A band-filling lower bound for the attractive Hubbard model on the strained honeycomb lattice at n = 1/3

Spin-½ electrons move on an infinite two-dimensional lattice with sites A and B in each cell. Each cell's bonds, with the far end's cell offset in brackets, are of two types:
  α (zigzag chains): B–A(1,0), B–A(0,1), with t = 1
  β (between chains): A–B, with t = 2
Each site has three bonds.

  H = −Σ_bonds t T_ij + Σ_sites U d_i,

with T_ij = Σ_σ (c†_iσ c_jσ + h.c.), n_i = n_i↑ + n_i↓ and d_i = n_i↑ n_i↓. Here U = −3. There are n = 1/3 electrons per site, or 2/3 per cell, and e is the ground-state energy per site. How well does Pauli's principle for the Hubbard operators bound e?

Bounds are rounded outwards (lower ones down, upper ones up). Gaps and percentages come from the printed numbers.

All sites are equivalent, so a ground state averaged over lattice symmetries and spin rotations has ⟨n_iσ⟩ = 1/6. Split c_σ into ξ_σ = c_σ(1 − n_−σ) and η_σ = c_σ n_−σ. Their mean anticommutators are 5/6 and 1/6, with no cross term. On a site Σ_σ η†η = 2d and ξ†η = 0, so for any μ and λ, H − μN is a quadratic form in (ξ, η). Each level ε of the hopping matrix gives it the block [[ε − μ, ε − λ], [ε − λ, ε − μ − 1.5]]. Since 0 ≤ A†A ≤ {A, A†} for any sum A of these operators, the matching block of occupations lies between 0 and diag(5/6, 1/6). Its least energy f is the sum of the negative eigenvalues of that diagonal matrix times the form's block. They solve E² − τE + D = 0, with τ the product's trace and D its determinant. With both spins,
  e ≥ (1/3)μ + 2 avg f(ε),
where avg is the mean over the levels.

At wave vector k the levels solve ε² − 6 − 4 cos k₁ − 4 cos k₂ − 2 cos(k₁ − k₂) = 0. Let w sum the products of t over the walks of j steps from A to each site. By j:
    1: 2 on B; 1 on B(−1,0), B(0,−1). Σw² = 6.
    2: 6 on A; 2 on A(−1,0), A(0,−1), A(0,1), A(1,0); 1 on A(−1,1), A(1,−1). Σw² = 54.
    3: 16 on B; 11 on B(−1,0), B(0,−1); 4 on B(−1,−1), B(−1,1), B(0,1), B(1,−1), B(1,0); 2 on B(−2,0), B(0,−2); 1 on B(−2,1), B(1,−2). Σw² = 588.
    4: 54 on A; 28 on A(−1,0), A(0,−1), A(0,1), A(1,0); 20 on A(−1,1), A(1,−1); 8 on A(−1,−1), A(1,1); 4 on A(−2,0), A(−2,1), A(−1,2), A(0,−2), A(0,2), A(1,−2), A(2,−1), A(2,0); 1 on A(−2,2), A(2,−2). Σw² = 7110.
    5: 164 on B; 130 on B(−1,0), B(0,−1); 72 on 3 sites; 68 on B(0,1), B(1,0); 40 on B(−2,0), B(0,−2); 29 on B(−2,1), B(1,−2); 16 on B(1,1); 12 on 4 sites; 8 on B(0,2), B(2,0); 6 on B(−2,2), B(2,−2); 4 on 4 sites; 1 on B(−3,2), B(2,−3). Σw² = 91476.
    6: 588 on A; 372 on 4 sites; 303 on A(−1,1), A(1,−1); 168 on A(−1,−1), A(1,1); 102 on 4 sites; 96 on 4 sites; 42 on A(−2,2), A(2,−2); 24 on 4 sites; 12 on 4 sites; 8 on 4 sites; 6 on 4 sites; 1 on A(−3,3), A(3,−3). Σw² = 1224636.
The moment M_j = avg ε^j is (−1)^j w at the start, and M_2j = Σw². So M_2 = 6, M_4 = 54, M_6 = 588 and M_8 = 7110, and odd ones vanish.

A site's |t| add up to 4, so x = ε/4 lies in [−1, 1], and any polynomial p(x) ≤ f there gives a bound. It suffices that p ≤ 0, p ≤ τ and p² − τp + D ≥ 0, which exact root isolation confirms. The mean of x^j is M_j/4^j, shown rounded where it is long.
  μ = −4.2, λ = −3.3: τ = ε + 3.95, D = (1/24)ε + 0.0625, p = −0.184x² + 0.138x − 0.027, and −1.4 + 2(−0.027 − 0.184 × 0.375) gives e ≥ −1.5920.
  μ = −3.2, λ = −2.2: τ = ε + 2.95, D = (5/72)ε + 1/12, p = −0.78x⁴ + 0.704x³ + 0.112x² − 0.122x − 0.024, and −16/15 + 2(−0.024 + 0.112 × 0.375 − 0.78 × 27/128) gives e ≥ −1.3598.
  μ = −3.2, λ = −2.4: τ = ε + 2.95, D = (1/72)ε − 2/45, p = −0.338x⁶ + 0.68x⁵ − 0.34x⁴ − 0.065x³ + 0.035x² + 0.046x − 0.023, and −16/15 + 2(−0.023 + 0.035 × 0.375 − 0.34 × 27/128 − 0.338 × 0.14355) gives e ≥ −1.3269.
For the last, with each entry rounded from its exact value:
ε | τ | D | roots | f | p
−4 | −1.050 | −0.100 | −1.138, 0.088 | −1.138 | −1.327
−3 | −0.050 | −0.086 | −0.320, 0.270 | −0.320 | −0.339
−2 | 0.950 | −0.072 | −0.071, 1.021 | −0.071 | −0.077
−1 | 1.950 | −0.058 | −0.029, 1.979 | −0.029 | −0.033
0 | 2.950 | −0.044 | −0.015, 2.965 | −0.015 | −0.023
1 | 3.950 | −0.031 | −0.008, 3.958 | −0.008 | −0.011
2 | 4.950 | −0.017 | −0.003, 4.953 | −0.003 | −0.005
3 | 5.950 | −0.003 | −0.0005, 5.950 | −0.0005 | −0.003
4 | 6.950 | 0.011 | 0.002, 6.948 | 0 | −0.005

Upper bounds come from trial states. Uncorrelated sites, filled at random so as to minimize just the on-site terms, have energy −0.5. A BCS state (on-site pair amplitudes up to 0.17) gives e ≤ −1.2104. Separate strips holding 8/9 of the bonds, in matrix-product states of bond dimension 120, give e ≤ −1.1967. A gap is the distance from a lower bound to −1.2104, relative to the energy −0.5 + 1.2104 = 0.7104 gained over the uncorrelated sites.

Higher degrees use longer walks:
highest degree allowed | μ | λ | lower bound | gap | seconds
2 | −4.2 | −3.3 | −1.5920 | 54% | 0.3
4 | −3.2 | −2.2 | −1.3598 | 21% | 0.2
6 | −3.2 | −2.4 | −1.3269 | 16% | 0.2
8 | −3.09 | −2.26 | −1.3132 | 14% | 0.2
12 | −3.09 | −2.26 | −1.3063 | 13% | 0.2
16 | −3.08 | −2.27 | −1.3049 | 13% | 0.4
24 | −3.09 | −2.27 | −1.3038 | 13% | 0.6

Bounding the two parts of H separately gives −1.1120 for the free band (at degree 24) and −0.5 for the on-site term, or −1.6120 together, a gap of 57%. The table's last row closes 77% of that. With λ = μ, so that no multiple of ξ†η = 0 is added to H − μ Σ c†c, degree 24 gives −1.5506 in place of −1.3038.

Anderson's bound instead spreads one cell of H − μN over equivalent terms of an operator h on the sites A01 B01 A02 B10 A11 B11, numbered from 1, and takes its lowest level over all particle numbers. Sites are named by position, so B10 is site B of cell (1,0). The best weights, at μ = −3.89, round to
  h = −0.77(T_23 + T_45)/2 − 1.23 T_25 − 2(T_12 + T_56)/2 − 1.04(d_1 + d_6)/2 − 4.7(d_2 + d_5)/2 − 0.26(d_3 + d_4)/2 + 1.71(n_1 + n_6)/2 + 5.73(n_2 + n_5)/2 + 0.34(n_3 + n_4)/2.
With 0, 1, 2, … electrons the lowest levels are about 0.00, −0.07, −0.306, −0.23, −0.21, 0.02, 0.18, 0.59, 0.79, 2.60, 3.91, 7.24, 9.56. The proved minimum gives e ≥ [−0.3065 − 3.89 × 2/3]/2 ≥ −1.4500. Keeping more decimals of the minimum gives −1.4499.
Below, n varies, and new upper bounds are from mean-field states.
n | separate parts | degree 24 | cluster | upper bound
1/4 | −1.2486 | −1.0027 | −1.0875 | −0.9303
1/3 | −1.6120 | −1.3038 | −1.4499 | −1.2104
1/2 | −2.2724 | −1.8650 | −2.0338 | −1.7355
3/4 | −3.1352 | −2.6092 | −2.7880 | −2.4464
1 | −3.7685 | −3.1654 | −3.2940 | −3.0158
The cluster never beats the degree-24 bound here.

Result: −1.3038 ≤ e ≤ −1.2104, a gap of 13%. The lower bound comes from band filling at degree 24, by a separate certificate that is not shown.